Two unequal rooms joined by one door

The hard box 0 < x < 10, 0 < y < 6 has a thin hard wall at x = 7, open for 0 < y < 3. Bound the lowest levels of the continuum −∇².

Bounds, including those on the lowest level's shift, are rounded outwards (lower ones down, upper ones up). Gaps, percentages and the shift come from the printed numbers.

Without the wall, the first levels are 17π²/450 = 0.3729 and 61π²/900 = 0.6689. With the door shut, the first is 85π²/1764 = 0.475576. At energy E, the mode sin qy with q = mπ/6 has κ = √(q² − E), and with unit value at the wall and zero at both ends, its slope drops there by D = κ(coth 7κ + coth 3κ).

Weinstein's method lowers the levels by relaxing ψ = 0 on the wall to the single condition ∫gψ dy = 0. Take g = 6 on (3, 3.25) and 1 on (3.25, 6), so that G = ∫g sin qy dy = [6 cos(3q) − 5 cos(13q/4) − cos(6q)]/q. At E = 0.453:

m | κ | D | G | G²/D ≤
1 | 0.4229i | −2.175 | 3.156 | −4.579
2 | 0.8023 | 1.618 | −2.073 | 2.656
3 | 1.419 | 2.839 | −0.5815 | 0.120
4 | 1.9833 | 3.967 | 0.320 | 0.026
5 | 2.530 | 5.060 | 1.545 | 0.472
6 | 3.0686 | 6.137 | −1.103 | 0.199
7 | 3.603 | 7.206 | −0.809 | 0.091
8 | 4.1344 | 8.269 | 0.597 | 0.044
9 | 4.664 | 9.328 | 1.192 | 0.153
10 | 5.193 | 10.39 | −1.090 | 0.115

The later terms add at most 0.604, for a total of at most −0.099. A negative total means that the constraint removes the one level below E, so λ₁ ≥ 0.453. From above, let ψ solve −∇²ψ = Eψ in each room. Across the door it is piecewise linear, with 0 at the ends and 1 at 1.5 and 1 at 2.5. Its transform is F = [2/3 sin(3q/2) + 2 sin(5q/2) − 2 sin(3q)]/q². At E = 0.459:

m | κ | D | F | F²D ≤
1 | 0.429935i | −3.1129 | 1.4709 | −6.734
2 | 0.7985 | 1.610 | 1.520 | 3.720
3 | 1.417 | 2.835 | 0.4285 | 0.521
4 | 1.9818 | 3.9636 | −0.39486 | 0.618
5 | 2.529 | 5.058 | −0.285 | 0.411
6 | 3.0677 | 6.135 | 0.135 | 0.112
7 | 3.602 | 7.204 | 0.1523 | 0.168
8 | 4.1336 | 8.267 | −0.0987 | 0.081
9 | 4.6634 | 9.327 | −0.1325 | 0.164
10 | 5.192 | 10.38 | 0.061 | 0.039

The later terms add at most 0.465, for a total of at most −0.435. This has the sign of ∫|∇ψ|² − Eψ², so λ₁ ≤ 0.459. With several functions of each kind the sums become matrices, whose negative eigenvalues count the levels. The first row below starts afresh, with a constant g on each piece of wall and a single hat function in each door, and later rows subdivide these, most finely near the wall's tips.

functions g, ψ | λ₁ | λ₂ | λ₃ | λ₄ | λ₁'s gap/shift | time
1, 1 | 0.444 to 0.463 | 0.829 to 0.964 | 1.166 to 1.194 | 1.299 to 1.309 | 98% | 0.1 s
4, 3 | 0.4553 to 0.4573 | 0.906 to 0.922 | 1.179 to 1.184 | 1.302 to 1.305 | 10% | 0.2 s
8, 7 | 0.45604 to 0.45648 | 0.9111 to 0.9148 | 1.180 to 1.182 | 1.303 to 1.304 | 2.3% | 0.2 s
16, 15 | 0.456228 to 0.456266 | 0.9125 to 0.9129 | 1.180 to 1.181 | 1.303 to 1.304 | 0.20% | 0.3 s

The shift of λ₁ from the shut room is 0.01931 to 0.01935, and the table divides by the first. That is 19% of what removing the wall would give, with 50% of it open.